A particle in a convex hexagon

The vertices are A(0, 0), B(5, 0), C(8, 2), D(7, 3), E(6, 3) and F(3, 2). Bound the lowest eigenvalue λ of the continuum −∇² with hard walls.

Bounds are rounded outwards (lower ones down, upper ones up), and mean energies are rounded up. Gaps and errors come from the printed bounds.

Each side has a linear function d that vanishes on it, and a point's distance from it is d/|∇d|.

side | function | length | value at (5, 3/2) | length/distance
AB | d₁ = y | 5 | 3/2 | 10/3
BC | d₂ = 3y + 10 − 2x | √13 | 9/2 | 26/9
CD | d₃ = 10 − x − y | √2 | 7/2 | 4/7
DE | d₄ = 3 − y | 1 | 3/2 | 2/3
EF | d₅ = x + 3 − 3y | √10 | 7/2 | 20/7
FA | d₆ = 2x − 3y | √13 | 11/2 | 26/11

The area is S = 13, the perimeter P = 17.788, and the last column adds up to Q = 12.681. As 3d₁ + d₂ + 2d₅ = 16, the inradius is R ≤ 16/(3 + √13 + 2√10) ≤ 1.238. With j = 2.4048255… the first zero of J₀, the classical inequalities for convex regions give:

name | inequality | bound
Hersch | λ ≥ (π/2R)² | 1.609
Makai | λ ≥ (πP/4S)² | 1.154
Faber–Krahn | λ ≥ πj²/S | 1.397
Pólya–Szegő | λ ≤ j²Q/2S | 2.821
Pólya | λ ≤ (πP/2S)² | 4.620

Next, |∇ψ|² = (1/24)(∂xψ − 3∂yψ)² + (2/33)(2∂xψ + 3∂yψ)² + (7/88)(3∂xψ − ∂yψ)². The longest chords in these directions are (4/5)×(1, −3) (between B and (21/5, 12/5)), 1×(2, 3) (between E and (4, 0)) and (10/9)×(3, −1) (between F and (19/3, 8/9)). On a chord t×v, the squared derivative along v costs at least π²/t², so λ ≥ π²(25/384 + 2/33 + 567/8800) ≥ 1.876.

Barta's bound is the infimum of −∇²φ/φ for a positive φ. With φ = d₁^0.5 d₂^0.5 d₃^0.3 d₅ that ratio is

0.25/d₁² + 3.25/d₂² + 0.42/d₃² − 1.5/(d₁d₂) + 0.3/(d₁d₃) + 3/(d₁d₅) + 0.3/(d₂d₃) + 11/(d₂d₅) − 1.2/(d₃d₅).

Exact Bernstein coefficients on 16 triangles show it to be at least 1.31. At (4.7, 1.4), where d = (1.4, 4.8, 3.9, 1.6, 3.5, 5.2), it is 1.323. This bound is below Hersch's.

Crouzeix–Raviart elements prove λ₂ ≥ 3.52, so Temple's bound is mean − variance/(3.52 − mean). The trial states are d₁d₂d₃d₄d₅d₆ times a polynomial. The mean energy and variance below belong to the polynomial that is best for Temple, and Rayleigh's upper bound has its own.

degree | terms | mean | variance | Temple | Rayleigh | gap/Rayleigh | time
0 | 1 | 3.523 | 15.9 | no bound | 3.523 | – | 8 ms
1 | 3 | 2.720 | 5.62 | no bound | 2.681 | – | 9 ms
2 | 6 | 2.510 | 4.62 | no bound | 2.445 | – | 10 ms
4 | 15 | 2.360 | 3.00 | no bound | 2.298 | – | 20 ms
6 | 28 | 2.342 | 1.928 | 0.705 | 2.277 | 69% | 30 ms
8 | 45 | 2.365 | 1.326 | 1.216 | 2.2707 | 46% | 50 ms

Lehmann–Goerisch with 931 quintic finite-element functions gives 2.265885 ≤ λ ≤ 2.265888. Measured from the latter, Temple's error at degree 8 is about 220 times Rayleigh's. At F, with 164.7°, ψ grows as r^1.09, but these polynomials as r².